Which operators carry a lower bound: two C–N π bonds of protonated hydrogen cyanide with its C–N bond stretched to 1.25 Å

Protonated hydrogen cyanide (CH₂N⁺, SMILES C#[NH+]), with its C–N bond stretched from 1.13 to 1.25 Å. It lies along z. We keep 4 electrons in 4 localized RHF/6-31G orbitals, and freeze the other 10. Filled in the mean field: 1 = πx(C–N), 2 = πy(C–N). Empty: 3 = πx*(C–N), 4 = πy*(C–N).

Let a_p and b_p remove an up and a down electron from orbital p, and E_pq = a_p†a_q + b_p†b_q. Then H = Σ h_pq E_pq + ½ Σ (pq|rs) (E_pq E_rs − δ_qr E_ps) is defined by these rounded integrals, with h_pq = h_qp and (pq|rs) = (qp|rs) = (rs|pq). Any others are set to zero. That can drop small repulsion integrals, apart from their mean field, which we add to h. With that and the rounding, this H is only a model of the active space. Energies are in millihartree.
h11 = −2296, h22 = −2296, h33 = −1906, h44 = −1906, h13 = 180, h24 = 180
(11|11) = 532, (11|22) = 489, (11|33) = 505, (11|44) = 469, (22|22) = 532, (22|33) = 469, (22|44) = 505, (33|33) = 538, (33|44) = 495, (44|44) = 538
(12|12) = 21, (13|13) = 157, (14|14) = 15, (23|23) = 15, (24|24) = 157, (34|34) = 22
(11|13) = −68, (11|24) = −58, (22|13) = −58, (22|24) = −68, (33|13) = 11, (33|24) = 6, (44|13) = 6, (44|24) = 11
(12|14) = −5, (12|23) = −5, (12|34) = 18, (13|24) = 128, (14|23) = 15, (14|34) = 2, (23|34) = 2

E₀ is the lowest energy of this finite-basis H for N↑ = 2 up and N↓ = 2 down electrons. Write u_p = a_p†a_p and d_p = b_p†b_p for the occupations. ⟨H⟩ is linear in the moments, the expectation values of normal-ordered products, which make up the reduced density matrices (RDMs). As H is real, we can take the state to be real, so that a product and its adjoint have the same moment. We also average every state over exchanging up and down, so that ⟨d1⟩ = ⟨u1⟩ and so on. Minimizing ⟨H⟩ over all values of the moments that meet a chosen set of necessary conditions is a semidefinite program, and gives a lower bound (the variational 2-RDM method, or bootstrap).

The N-representability conditions that we impose are:
- Sum rules: ⟨(N↑ − 2)X⟩ = ⟨(N↓ − 2)X⟩ = 0, where X is 1, a_p†a_q or b_p†b_q.
- Box bounds: a product of occupations has a moment between 0 and 1, and any other moment is within ±0.5.
- ⟨A†A⟩ ≥ 0 for each single operator A that is a product of one or two creators or annihilators.
- The square O†O has ⟨O†O⟩ ≥ 0 for every real combination O of the operators in a chosen basis, so that their moment matrix ⟨A†B⟩ is positive semidefinite. It has a block for each way of changing N↑ and N↓, up to exchanging them: a†a (with b†b and 1), a†b, aa, ba, a†a†, a†b†, a and a†. Complete blocks give the P (pair), Q (hole pair) and G (particle–hole) conditions.

This H is small enough to diagonalize, so we do that first. To make a trial state, we take the main kets of the exact lowest state, and optimize and round their amplitudes. This trial state, which we don't normalize, gives an upper bound. In its kets, pq creates the singlet pair a_p†b_q† + a_q†b_p†, and pp creates a_p†b_p†.
ψ = 100|11 22⟩ − 16|11 44⟩ − 16|22 33⟩ − 7|13 24⟩ + 5|33 44⟩ + 4|12 34⟩ + 2|11 24⟩ + 2|13 22⟩ + 2|13 44⟩ + 2|24 33⟩
Its energy is U ≈ −6299.877, and its correlation energy, counted from its first ket, is 94. The orbitals hold 1.91, 1.91, 0.09 and 0.09 electrons. By the gap we mean U minus the lower bound, and by a gain or loss a rise or fall of the lower bound. We also use E₀ to judge our progress and decide when to stop.

We start with all 101 operators in the basis. The bound is then −6305.15, and the gap is 5.27. Adding the T1 and T2 conditions as well, ⟨O†O + OO†⟩ ≥ 0 for every cubic O, would leave 2.379. The question is which of our operators the bound needs, if we let the gap grow to a limit of about 36. Choices are made before rounding, and ties or very near ties are broken arbitrarily. Gains, losses and computed bounds follow from the rounded gaps, so a very small gain or loss shows as zero. Moments, matrix entries, weights and other diagnostics are each rounded from unrounded values, so they can disagree in the last digits, or show as zero when small. Numbers are computed in floating point unless they are called proved. Proved bounds are rounded outwards, and the windows between them come from the printed numbers, as do percentages. By the minimizer we mean the optimal moments, taken near their analytic centre if they aren't unique.

Leaving aside the smallest blocks:
block | operators | gap without it | gap with no other block
a†a | 33 | 262.9 | 13.58
a†b | 16 | 7.56 | 976
aa | 6 | 5.27 | 1989
ba | 16 | 6.33 | 856
a†a† | 6 | 5.27 | 1989
a†b† | 16 | 6.33 | 858

The dual solution is a certificate: it writes ⟨H⟩ as the bound plus nonnegative terms, such as weighted squares. A term's slack is its value in ψ, so the slacks add up to the gap and show where the bound, or ψ, falls short. In a tight certificate, an operator's square can therefore have a large weight only if the operator nearly annihilates ψ. A certificate's split into squares isn't unique, so squares that we quote in different places can come from different splits.

These are some of the certificate's main squares:
weight | operator | slack
230 | a2†a4 + 0.85 b2†b4 + 0.62 a1†a3 + 0.47 b1†b3 + … | 2.3
179 | b1†b3 + 0.72 a1†a3 + 0.28 b2†b4 + 0.21 a4†a2 + … | 1.0
69 | a1†b3 + a2†b4 − 0.21 a3†b1 − 0.21 a4†b2 + … | 0.1
53 | a2†b2† + 0.98 a1†b1† + 0.19 a4†b4† + 0.19 a3†b3† + … | 0.2
52 | b3a3 + b4a4 + 0.19 b1a1 + 0.19 b2a2 + … | 0.2
49 | a1†a3 − b2†b4 − 0.23 u3 + 0.22 d4 + … | 0.2
27 | a4†a3 + b4†b3 + b2†b1 + a2†a1 + … | 0.01
21 | u2 + d2 + u4 − 2 + … | <0.0001
To see why a1†b3 and a3†b1 go together, note that a1†b3|22 33⟩ = −a3†b1|11 22⟩. These kets have amplitudes −16 and 100 in ψ, so they cancel in a1†b3 − 0.16 a3†b1. Its square averages to 0.0030 in ψ, against 0.028 for a1†b3 alone.
Note that a2†b2†|11 44⟩ = a4†b4†|11 22⟩. These kets have amplitudes −16 and 100 in ψ, so they cancel in a2†b2† + 0.16 a4†b4†. Its square averages to 0.0015 in ψ, against 0.026 for a2†b2† alone.
Note that b3a3|22 33⟩ = b1a1|11 22⟩. These kets have amplitudes −16 and 100 in ψ, so they cancel in b3a3 + 0.16 b1a1. Its square averages to 0.0015 in ψ, against 0.026 for b3a3 alone.

We first remove the whole of blocks a†a†, a and a†, which leaves a gap of 5.27. We then try removing each operator in turn, and drop u1, a3†a2, a4†a1, d1, a1†b2, a2†b1, a3†b2, a3†b4, a4†b3, a2a1, a4a1, a3a2, a4a3, b2a1, b3a1, b4a1, b1a2, b3a2, b4a2, b2a3, b4a3, b1a4, b3a4, a1†b2†, a1†b4†, a2†b1†, a2†b3†, a3†b2†, a3†b4†, a4†b1† and a4†b3†, which add little. That leaves a gap of 5.38. From here we remove one operator at a time. Removing an operator is like adding an infinite ε to its diagonal entry in the moment matrix. As ε grows, the bound falls at the rate Z, the operator's diagonal entry in the certificate's Gram matrix. But Z shrinks as other operators take over, at first over the range r = −Z/(dZ/dε). So Zr is a rough guide to the loss. It is usually too low, and far too low if the others can't take over fully. One extra solve gives Z and r for every operator, from the interior-point solver's Hessian on the central path at a barrier weight of gap/200. The first time, we try every removal by solving again. After that we try the four with the least Zr, five at random, and those that lost least when last tried. We take the one that loses least, and the tables show it with a random sample of the others that we tried.

Next we remove these, with the gap after each: b4†b1 → 5.45; b1a3 → 5.52.

With 54 operators left, the gap is 5.52. We try 8 removals, and show 5.
operator | Z | r | Zr | loss
d3 | 15 | 0.0044 | 0.066 | 0.10
a1†b4 | 4.5 | 0.012 | 0.054 | 0.08
b2a4 | 5.1 | 0.014 | 0.071 | 0.10
a1†b1† | 63 | 0.0090 | 0.57 | 1.50
a4†b2† | 33 | 0.0041 | 0.14 | 0.47
We remove a1†b4, which moves an electron from πy*(C–N) to πx(C–N) and flips its spin.
The new minimizer has ⟨u2d3⟩ = 0.037 (0.030 in ψ) and ⟨a1†b3†b4a2⟩ = −0.007 (0.000 in ψ; coefficient 72 in ⟨H⟩, counting every term with this moment). For A = a2†b3, B = a1†b4 and C = a4†b1,
⟨A†A⟩ = ⟨u3⟩ − ⟨u2d3⟩ = 0.0123
⟨A†B⟩ = −⟨a1†b3†b4a2⟩ = 0.0067, ⟨B†B⟩ = ⟨u4⟩ − ⟨u1d4⟩ = 0.012
⟨A†C⟩ = −⟨a1†b2†b4a3⟩ = 0.106, ⟨B†C⟩ = −⟨a1†b1†b4a4⟩ = 0.012, ⟨C†C⟩ = ⟨u1⟩ − ⟨u1d4⟩ = 0.91
So O = A − 0.4B − 0.1C has ⟨O†O⟩ = −0.0023, against 0.0046 in ψ.

With 53 operators left, the gap is 5.60. We try 9 removals, and show 6.
operator | Z | r | Zr | loss
u2 | 23 | 0.0058 | 0.13 | 0.32
u3 | 15 | 0.0048 | 0.072 | 0.13
a4†a3 | 29 | 0.0086 | 0.25 | 0.20
b3†b2 | 0.35 | 0.38 | 0.13 | 0.29
b2a2 | 2.6 | 0.24 | 0.62 | 1.22
b2a4 | 5.1 | 0.014 | 0.071 | 0.09
We remove b2a4, which takes a pair from πy(C–N) and πy*(C–N). That makes the constant matter more: its loss rises from 0.49 to 0.69.
The new minimizer has ⟨a2†b2†b4a4⟩ = −0.1676 (−0.153 in ψ; coefficient 314 in ⟨H⟩), ⟨u2d2⟩ = 0.933, ⟨u2d4⟩ = 0.017, ⟨u4d4⟩ = 0.0302, ⟨d2a2†a4⟩ = 0.014 and ⟨d4a2†a4⟩ = −0.0071. For O = b4a4 + 0.3 b2a4 + 0.18 b2a2,
⟨O†O⟩ = ⟨u4d4⟩ + 0.09⟨u2d4⟩ + 0.0324⟨u2d2⟩ + 0.6⟨d4a2†a4⟩ + 0.36⟨a2†b2†b4a4⟩ + 0.108⟨d2a2†a4⟩ = 0.03020 + 0.00153 + 0.03023 − 0.00426 − 0.06034 + 0.00151 = −0.00113, against 0.0014 in ψ.

Next we remove these, with the gap after each: u3 → 5.83; b1†b2 → 5.96.

With 50 operators left, the gap is 5.96. We try 17 removals, and show 8.
operator | Z | r | Zr | loss
a1†a2 | 8.8 | 0.016 | 0.14 | 0.37
a3†a4 | 5.2 | 0.017 | 0.088 | 0.23
u4 | 24 | 0.0063 | 0.15 | 0.39
d2 | 25 | 0.0055 | 0.14 | 0.34
b3†b2 | 0.43 | 0.40 | 0.17 | 0.32
b3†b4 | 2.8 | 0.024 | 0.067 | 0.11
a4†b4 | 32 | 0.012 | 0.38 | 1.17
a3†b3† | 2.3 | 0.22 | 0.51 | 1.05
We remove b3†b4, which moves an electron from πy*(C–N) to πx*(C–N).
The new minimizer has ⟨u1u4⟩ = 0.042 (0.035 in ψ). For A = b1†b4, B = b3†b4, C = a1†a2 and D = b3†b2,
⟨A†A⟩ = ⟨u4⟩ − ⟨u1u4⟩ = 0.00714
⟨A†B⟩ = −⟨u4a1†a3⟩ = 0.0080, ⟨B†B⟩ = ⟨u4⟩ − ⟨u3u4⟩ = 0.043
⟨A†C⟩ = ⟨a1†b2†b1a4⟩ = 0.0008, ⟨B†C⟩ = ⟨a1†b4†b3a2⟩ = −0.017, ⟨C†C⟩ = ⟨u2⟩ − ⟨u1u2⟩ = 0.043
⟨A†D⟩ = −⟨a1†a2†a4a3⟩ = 0.0777, ⟨B†D⟩ = ⟨a2†a4⟩ − ⟨u3a2†a4⟩ = 0.014, ⟨C†D⟩ = ⟨a1†b2†b3a2⟩ = 0.001, ⟨D†D⟩ = ⟨u2⟩ − ⟨u2u3⟩ = 0.91
So O = A − 0.2B − 0.1C − 0.08D has ⟨O†O⟩ = −0.00089, against 0.0038 in ψ.

With 49 operators left, the gap is 6.07. We try 14 removals, and show 6.
operator | Z | r | Zr | loss
b3†b2 | 0.47 | 0.40 | 0.19 | 0.34
b4†b3 | 50 | 0.023 | 1.2 | 2.87
a4a2 | 135 | 0.0050 | 0.68 | 0.93
a1†b3† | 40 | 0.0034 | 0.14 | 0.48
a2†b4† | 31 | 0.0038 | 0.12 | 0.47
a4†b2† | 31 | 0.0038 | 0.12 | 0.47
We remove b3†b2, which moves an electron from πy(C–N) to πx*(C–N).
The new minimizer has ⟨u1u4⟩ = 0.046 (0.035 in ψ) and ⟨a1†a2†a4a3⟩ = −0.090 (−0.066 in ψ; coefficient 452 in ⟨H⟩). For A = b1†b4 and B = b3†b2,
⟨A†A⟩ = ⟨u4⟩ − ⟨u1u4⟩ = 0.0026
⟨A†B⟩ = −⟨a1†a2†a4a3⟩ = 0.090, ⟨B†B⟩ = ⟨u2⟩ − ⟨u2u3⟩ = 0.90
So O = A − 0.1B has ⟨O†O⟩ = −0.0064, against 0.0049 in ψ.

With 48 operators left, the gap is 6.41. We try 12 removals, and show 5.
operator | Z | r | Zr | loss
a1†a2 | 6.2 | 0.028 | 0.17 | 0.41
u2 | 26 | 0.0075 | 0.20 | 0.45
b1†b4 | 42 | 0.0036 | 0.15 | 1.11
b2a2 | 2.5 | 0.26 | 0.65 | 1.53
a3†b1† | 46 | 0.0039 | 0.18 | 0.69
We remove a1†a2, which moves an electron from πy(C–N) to πx(C–N). That makes b1a1 matter more: its loss rises from 1.07 to 1.86.
The new minimizer has ⟨u1u4⟩ = 0.047 (0.035 in ψ). For A = a1†a4, B = a2†a3, C = a1†a2 and D = b2†b1,
⟨A†A⟩ = ⟨u4⟩ − ⟨u1u4⟩ = 0.00179
⟨A†B⟩ = −⟨a1†a3†a4a2⟩ = 0.00122, ⟨B†B⟩ = ⟨u3⟩ − ⟨u2u3⟩ = 0.0036
⟨A†C⟩ = ⟨a2†a4⟩ − ⟨u1a2†a4⟩ = −0.0077, ⟨B†C⟩ = 0, ⟨C†C⟩ = ⟨u2⟩ − ⟨u1u2⟩ = 0.048
⟨A†D⟩ = ⟨a1†b1†b4a2⟩ = 0.0032, ⟨B†D⟩ = ⟨a1†b2†b3a2⟩ = −0.0002, ⟨C†D⟩ = ⟨a1†b1†b2a2⟩ = 0.018, ⟨D†D⟩ = ⟨u1⟩ − ⟨u1u2⟩ = 0.049
So O = A − 0.3B + 0.2C − 0.1D has ⟨O†O⟩ = −0.00066, against 0.0095 in ψ.

Next we remove these, with the gap after each: u2 → 7.12; u4 → 7.26.

With 45 operators left, the gap is 7.26. We try 9 removals, and show 8.
operator | Z | r | Zr | loss
1 | 18 | 0.0067 | 0.12 | 0.30
a4†a3 | 36 | 0.026 | 0.94 | 3.85
d2 | 17 | 0.0067 | 0.11 | 0.22
b2†b3 | 51 | 0.0084 | 0.43 | 2.47
a2†b2 | 28 | 0.021 | 0.59 | 1.65
a1†b3† | 49 | 0.0040 | 0.20 | 0.69
a2†b4† | 37 | 0.0049 | 0.18 | 0.52
a4†b2† | 37 | 0.0049 | 0.18 | 0.52
We remove d2, which counts the down electrons in πy(C–N).

With 44 operators left, the gap is 7.48. We try 13 removals, and show 5.
operator | Z | r | Zr | loss
a3†a4 | 8.8 | 0.045 | 0.40 | 1.72
a3a1 | 51 | 0.0078 | 0.40 | 1.24
b4a4 | 83 | 0.037 | 3.1 | 3.55
a2†b4† | 41 | 0.0054 | 0.22 | 0.78
a4†b2† | 41 | 0.0054 | 0.22 | 0.78
We remove a2†b4†, which puts a pair into πy(C–N) and πy*(C–N).
The new minimizer has ⟨u2d4⟩ = 0.001 (0.016 in ψ), ⟨u4⟩ = 0.049 (0.044 in ψ), ⟨u2⟩ = 0.951 and ⟨a2†b4†b2a4⟩ = 0.016. For O = a2†b4† − a4†b2†,
⟨O†O⟩ = 2[1 − ⟨u2⟩ − ⟨u4⟩ + ⟨u2d4⟩] − 2⟨a2†b4†b2a4⟩ = 0.002 − 0.032 = −0.030, against 0.0029 in ψ.

With 43 operators left, the gap is 8.26. We try 13 removals, and show 6.
operator | Z | r | Zr | loss
a1†a4 | 35 | 0.0095 | 0.33 | 1.34
a2†b2 | 41 | 0.030 | 1.2 | 2.26
a3a1 | 60 | 0.0056 | 0.34 | 0.86
a1†b3† | 37 | 0.024 | 0.89 | 2.09
a3†b1† | 77 | 0.031 | 2.4 | 4.18
a4†b2† | 37 | 0.019 | 0.70 | 2.54
We remove a3a1, which takes a pair from πx(C–N) and πx*(C–N).
The new minimizer has ⟨a1†a3†a4a2⟩ = −0.009 (0.000 in ψ; coefficient 12 in ⟨H⟩), ⟨u1u3⟩ = 0 and ⟨u2u4⟩ = 0. For O = a3a1 + a4a2,
⟨O†O⟩ = ⟨u1u3⟩ + ⟨u2u4⟩ + 2⟨a1†a3†a4a2⟩ = 0.0000 + 0.0000 − 0.0180 = −0.0180, against 0.0029 in ψ.

Next we remove a4a2, which leaves a gap of 9.12.

With 41 operators left, the gap is 9.12. We try 9 removals, and show 8.
operator | Z | r | Zr | loss
a1†a4 | 42 | 0.0049 | 0.21 | 0.82
a2†a3 | 45 | 0.0031 | 0.14 | 0.90
a3†a4 | 8.0 | 0.034 | 0.27 | 0.86
b2†b1 | 49 | 0.013 | 0.64 | 3.02
b2†b3 | 51 | 0.0035 | 0.18 | 1.30
a2†b4 | 63 | 0.016 | 1.0 | 3.84
a4†b4 | 39 | 0.025 | 1.0 | 1.65
a2†b2† | 47 | 0.022 | 1.0 | 28.1
We remove a1†a4, which moves an electron from πy*(C–N) to πx(C–N).
The new minimizer has ⟨a1†b4†b1a4⟩ = −0.024 (−0.005 in ψ; coefficient 30 in ⟨H⟩), ⟨u4⟩ = 0.049 and ⟨u1u4⟩ = 0.039. For O = a1†a4 + b1†b4,
⟨O†O⟩ = 2[⟨u4⟩ − ⟨u1u4⟩] + 2⟨a1†b4†b1a4⟩ = 0.020 − 0.048 = −0.028, against 0.0077 in ψ.

Next we remove a4†b4†, which leaves a gap of 11.03.

With 39 operators left, the gap is 11.03. We try 14 removals, and show 7.
operator | Z | r | Zr | loss
a4†a3 | 41 | 0.025 | 1.0 | 7.18
b1†b3 | 136 | 0.036 | 4.9 | 14.19
b1†b4 | 58 | 0.017 | 1.0 | 5.52
a3†b3 | 18 | 0.026 | 0.47 | 1.19
a4†b1 | 1.7 | 0.60 | 1.0 | 1.68
b3a3 | 57 | 0.045 | 2.6 | 4.27
a2†b2† | 10 | 0.025 | 0.25 | 27.0
We remove a3†b3, which flips the spin in πx*(C–N).
The new minimizer has ⟨a3†b4†b3a4⟩ = 0.039 (0.008 in ψ; coefficient 44 in ⟨H⟩), ⟨u3⟩ = 0.056, ⟨u4⟩ = 0.049, ⟨u3d3⟩ = 0.027 and ⟨u4d4⟩ = 0.034. For O = a4†b4 + 0.8 a3†b3,
⟨O†O⟩ = [⟨u4⟩ − ⟨u4d4⟩] + 0.64[⟨u3⟩ − ⟨u3d3⟩] − 1.6⟨a3†b4†b3a4⟩ = 0.015 + 0.019 − 0.062 = −0.028, against 0.016 in ψ.

With 38 operators left, the gap is 12.22. We try 11 removals, and show 5.
operator | Z | r | Zr | loss
a4†a3 | 24 | 0.0084 | 0.20 | 28.0
b1†b3 | 129 | 0.042 | 5.4 | 13.78
b2†b3 | 39 | 0.018 | 0.70 | 16.43
a1†b3 | 33 | 0.0076 | 0.25 | 1.23
a3†b1† | 78 | 0.034 | 2.7 | 5.05
We remove a1†b3, which moves an electron from πx*(C–N) to πx(C–N) and flips its spin. That makes a2†b4 matter more: its loss rises from 3.46 to 28.2.
The new minimizer has ⟨a1†b2†b3a4⟩ = −0.15 (−0.04 in ψ; coefficient 60 in ⟨H⟩). For A = a1†b3, B = a2†b4, C = a3†b1 and D = a4†b2,
⟨A†A⟩ = ⟨u3⟩ − ⟨u1d3⟩ = 0.040
⟨A†B⟩ = −⟨a1†b4†b3a2⟩ = 0.017, ⟨B†B⟩ = ⟨u4⟩ − ⟨u2d4⟩ = 0.051
⟨A†C⟩ = −⟨a1†b1†b3a3⟩ = 0.157, ⟨B†C⟩ = −⟨a1†b2†b3a4⟩ = 0.147, ⟨C†C⟩ = ⟨u1⟩ − ⟨u1d3⟩ = 0.93
⟨A†D⟩ = −⟨a1†b2†b3a4⟩ = 0.147, ⟨B†D⟩ = −⟨a2†b2†b4a4⟩ = 0.163, ⟨C†D⟩ = −⟨a1†b4†b3a2⟩ = 0.02, ⟨D†D⟩ = ⟨u2⟩ − ⟨u2d4⟩ = 0.94
So O = A + 0.9B − 0.3C − 0.3D has ⟨O†O⟩ = −0.066, against 0.025 in ψ.

Next we remove these, with the gap after each: a2†a1 → 15.34; a3†a4 → 17.36.

With 35 operators left, the gap is 17.36. We try 14 removals, and show 7.
operator | Z | r | Zr | loss
a2†a3 | 38 | 0.012 | 0.46 | 18.4
a4†a2 | 18 | 0.50 | 9.0 | 16.8
b2†b3 | 33 | 0.013 | 0.43 | 21.0
b2†b4 | 132 | 0.041 | 5.4 | 20.3
a2†b2 | 43 | 0.081 | 3.5 | 22.3
a1†b3† | 58 | 0.020 | 1.2 | 2.40
a2†b2† | 5.8 | 0.087 | 0.50 | 25.5
We remove a1†b3†, which puts a pair into πx(C–N) and πx*(C–N).
The new minimizer has ⟨u1d3⟩ = 0.000 (0.016 in ψ), ⟨a1†b3†b1a3⟩ = 0.023 (0.015 in ψ; coefficient 314 in ⟨H⟩), ⟨u3⟩ = 0.052 (0.044 in ψ) and ⟨u1⟩ = 0.948. For O = a1†b3† − a3†b1†,
⟨O†O⟩ = 2[1 − ⟨u1⟩ − ⟨u3⟩ + ⟨u1d3⟩] − 2⟨a1†b3†b1a3⟩ = 0.000 − 0.046 = −0.046, against 0.0029 in ψ.

Next we remove these, with the gap after each: a2†b3 → 21.97; a4†b1 → 21.97.

With 32 operators left, the gap is 21.97. We try 11 removals, and show 8.
operator | Z | r | Zr | loss
b2†b3 | 31 | 0.015 | 0.47 | 20.8
b2†b4 | 114 | 0.034 | 3.9 | 24.6
a2†b2 | 31 | 0.072 | 2.2 | 21.2
a3†b1 | 6.1 | 3.0 | 18 | 25.6
a4†b2 | 4.4 | 0.58 | 2.6 | 4.38
a4†b4 | 38 | 0.025 | 1.0 | 19.8
b2a2 | 4.3 | 0.59 | 2.5 | 4.96
a2†b2† | 11 | 0.028 | 0.31 | 25.9
We remove a4†b2, which moves an electron from πy(C–N) to πy*(C–N) and flips its spin.
The new minimizer has ⟨a1†b2†b3a4⟩ = −0.231 (−0.04 in ψ; coefficient 60 in ⟨H⟩), ⟨u1⟩ = 0.95, ⟨u2⟩ = 0.93, ⟨u4⟩ = 0.067, ⟨u1d3⟩ = 0.00, ⟨u2d4⟩ = 0.009, ⟨a1†b4†b3a2⟩ = −0.04 and ⟨a2†b2†b4a4⟩ = −0.195. For O = a2†b4 − 0.2 a3†b1 − 0.2 a4†b2,
⟨O†O⟩ = [⟨u4⟩ − ⟨u2d4⟩] + 0.04[⟨u1⟩ − ⟨u1d3⟩] + 0.04[⟨u2⟩ − ⟨u2d4⟩] + 0.4⟨a1†b2†b3a4⟩ + 0.4⟨a2†b2†b4a4⟩ − 0.08⟨a1†b4†b3a2⟩ = 0.058 + 0.038 + 0.037 − 0.092 − 0.078 + 0.003 = −0.034, against 0.027 in ψ.

Next we remove b2a2, which leaves a gap of 32.9.

Every removal that we try now would take the gap past our limit, so we stop. A check of all the removals shows that the cheapest, of a3†a1, would raise it to 42.9. We end with these 30 operators, for which the bound is −6332.8 and the gap is 32.9:
Block a†a: 1, a1†a3, a2†a3, a2†a4, a3†a1, a4†a2, a4†a3, b1†b3, b1†b4, b2†b1, b2†b3, b2†b4, b3†b1, d3, b4†b2, b4†b3, d4
Block a†b: a1†b1, a2†b2, a2†b4, a3†b1, a4†b4
Block ba: b1a1, b3a3, b4a4
Block a†b†: a1†b1†, a2†b2†, a3†b1†, a3†b3†, a4†b2†

Losses don't add. Two operators that can stand in for each other lose more together than the sum, and two that need each other lose less. We try a random 40 of the 289 pairs that share an orbital or a block. These are the three that lose most relative to the sum, the two that lose least, and three more at random:
A | B | without A | without B | without both
b1†b3 | b4†b3 | 141.1 | 25.6 | 167.8
b2†b1 | a2†b2† | 41.3 | 41.5 | 87.9
b2†b4 | b3†b1 | 28.7 | 20.2 | 81.4
b2†b4 | a2†b2 | 28.7 | 21.4 | 152.5
b2†b4 | a2†b4 | 28.7 | 27.3 | 56.5
d4 | a4†b4 | 143.6 | 19.0 | 284
a2†b4 | a3†b1 | 27.3 | 20.6 | 30.2
a3†b1† | a4†b2† | 52.9 | 49.7 | 66.7

For a proof in whole numbers, we take the conditions that we chose, and leave out operators or split blocks wherever that loses little. We then search for whole numbers near their sum-of-squares certificate for ⟨H⟩, by lattice reduction and simulated annealing. Each Gram matrix Z below is given by its lower triangle. It is positive semidefinite, since in Gaussian elimination every pivot is positive, and so Σ Z_AB ⟨A†B⟩ ≥ 0.

a1†a3: 339
a2†a4: 190 334
b1†b3: 141 91 143
b2†b4: 121 166 42 122
d4: 103 126 65 65 61
d3: 118 99 52 61 44 58
b4†b2: 106 116 57 61 52 46 49
b3†b1: 86 85 38 52 37 37 36 29
a4†a2: 66 61 38 41 29 29 28 22 19
a3†a1: 45 51 32 27 25 20 22 16 13 11
1: −20 −23 −8 −13 −10 −8 −9 −7 −5 −4 2
Pivots: 339, 228, 84, 34, 5.0, 10, 0.43, 0.20, 0.10, 0.02, 0.05

b2†b1: 83
a2†a3: −17 59
b4†b3: 61 −20 55
b2†b3: 12 15 −7 47
b1†b4: 0 30 8 −6 37
a4†a3: 36 0 22 24 4 27
Pivots: 83, 56, 9.2, 20, 4.6, 0.31

a2†b4: 102
a2†b2: 25 59
a4†b4: 17 37 29
a1†b1: 10 −21 −15 22
a3†b1: −30 −7 −4 −4 9
Pivots: 102, 53, 5.8, 10, 0.03

b4a4: 60
b3a3: 22 58
b1a1: 15 16 6
Pivots: 60, 50, 0.04

a1†b1†: 117
a3†b1†: −24 116
a4†b2†: −10 36 58
a2†b2†: 21 −10 5 44
a3†b3†: 23 0 4 15 8
Pivots: 117, 111, 47, 38, 0.08

Single squares, with |O|² = O†O: 81|a2†b3|²
Sum rules: (N↑ − 2)(−2997 + 537 u1 − 188 a1†a3 + 482 u2 − 212 a2†a4 + 532 u3 + 408 u4 + 431 d1 − 232 b1†b3 + 547 d2 − 232 b2†b4 + 472 d3 + 507 d4)
Subtract the averages of all these from ⟨H⟩. For example, these coefficients of ⟨H⟩ split as follows:
⟨a1†a3⟩: 720 = 20 (a†a) + 48 (a†b†) + 652 (sum rules)
⟨a1†a4†a3a2⟩: −440 = −440 (a†a)
⟨a1†a2†a4a3⟩: 452 = 452 (a†a)
⟨a1†b4†b2a3⟩: 512 = 512 (a†a)
⟨a1†b1†b3a3⟩: 314 = 236 (a†a) + 32 (ba) + 46 (a†b†)
⟨a1†b2†b4a3⟩: 512 = 512 (a†a)
⟨a2†b2†b4a4⟩: 314 = 314 (a†a)
The remainder is −6339 + 149⟨u1u3⟩ + 330⟨u2u4⟩ + 11⟨u3d4⟩, which by the box bounds is at least −6339.
So E₀ ≥ −6339. The computed bound was −6332.8, so this shorter proof gives up 6.2.

With the trial state, we have proved −6339.0 ≤ E₀ ≤ −6299.8, a window of 39.2, or 42% of ψ's correlation energy. Our earlier diagonalization gave E₀ ≈ −6300.7, so the lower bound is off by 38.3 and the upper by 0.9.